Ground state of 13 particles with the logarithmic repulsion −ln r on an open cylinder

13 identical classical particles lie on the cylinder ρ = 1, 0 ≤ z ≤ 4 (ρ is the distance from the z axis). Each of the 78 pairs adds v = −ln r, with r the straight-line distance. Enclose the lowest energy E₀ over all configurations.

Bounds, including the cost of any other n, are rounded outwards (lower ones down, upper ones up). Gaps come from the printed bounds.

The tangent in r² at r = 3.29 gives v ≥ −0.69089 − 0.046194r² (rounded outwards). All points lie in a ball of squared radius 5, so Σ_pairs r² ≤ 845, and E₀ ≥ −93.0. A regular 13-gon at ρ = 1 has the distances 0.479, 0.929, 1.326, 1.646, 1.87, 1.985. Unrounded, they give v = 0.737, 0.0732, −0.282, −0.498, −0.626, −0.686, so E₀ ≤ −16.6.

The best of 600 numerical descents (point group C2v), with its particles grouped by place on the meridian, and with distances and energies from the unrounded positions:
particles | ρ | z | azimuths φ (°) | nearest r | Σv within
6 | 1 | 0 | 0 57 115 176 241 302 | 0.96 to 1.02 | −5.3592
1 | 1 | 2 | 209 | 2.077 | 0
6 | 1 | 4 | 0 57 115 176 241 302 | 0.96 to 1.02 | −5.3592
Pairs between rows add −5.3224 (1 with 2), −51.9688 (1 with 3), −5.3224 (2 with 3). The total, verified and rounded up, gives E₀ ≤ −73.3320.

Let K(x, x′) = Σ_m K_m(s, s′) cos m(φ − φ′), s being the place on the meridian. If each K_m is a positive semidefinite form in a few functions of s, then Σ_ij K, with i = j included, is a sum of squares. Subtracting it and sharing the one-body terms among the pairs gives E₀ ≥ 78 min [v − 2K(x, x′) + W(x) + W(x′)] with W = −K(x, x)/12. With functions adapted to the trial configuration above, a semidefinite program picks K at sampled positions, and the minimum is then bounded rigorously on small cells that cover all positions. Its dual, the relaxed optimum, is a pair distribution that no configuration need have. The table gives its (uncertified) particle count and mean z in zones cut midway between the rows above. Gaps are relative to 13a|v′(a)| = 13.0, with a = 0.968 the median nearest distance.
functions for m = 0, 1, … | relaxed optimum | lower bound | gap | seconds
4 2 | 5.95 at ≈0, 1.11 at 2.01, 5.94 at 4 | −77.35 | 31% | 6.3
5 4 2 | 5.84 at ≈0, 1.32 at 2, 5.84 at 4 | −74.70 | 11% | 6.4
7 5 5 3 | 6 at ≈0, 1 at 2, 6 at 4 | −73.480 | 1.1% | 7.0
9 8 7 6 5 2 | 6 at ≈0, 1 at 2, 6 at 4 | −73.3412 | 0.071% | 7.5
12 11 10 9 9 7 6 3 | 6 at ≈0, 1 at 2, 6 at 4 | −73.3404 | 0.065% | 10

A harmonic costs nothing on a thin ring where its own sum vanishes. On the trial's first row of 6, the unrounded angles give Σ_ij cos m(φ − φ′) = 0.04, 0.003, 0.002, 0.03, 0.86, 33.32, 1.88 for m = 1 to 7. Of the best kernel's gap of 0.0084 (with shares from unrounded values), 48% is the trial's Σ_ij K, led by m = 5 (29%), m = 1 (13%) and m = 4 (5%). Passing from sampled positions to whole cells loses 16%, and the rest is pairs above the minimum.

The number n of particles with 1 < z < 3 is 1 in the trial and 1 in the best kernel's relaxed optimum. Once n is fixed, pairs with two, one or no particles there can have separate minima. For n = 1 a new kernel gives 12 × (−0.9468918) + 66 × (−0.939057) ≥ −73.3405. One more kernel is made for n = 0 and one for n = 2 to 13 together (19 s in all), and each n takes the best bound from any kernel, the earlier ones included:
n | E, at least
0 | −73.1562
1 | −73.3404
2 | −73.1286
3 | −72.7211
4 to 13 | −72.2929
Every ground state thus has n = 1, and any other n costs at least 0.17 more. In all, −73.3404 ≤ E₀ ≤ −73.3320, a gap of 0.065% against the tangent's 151%.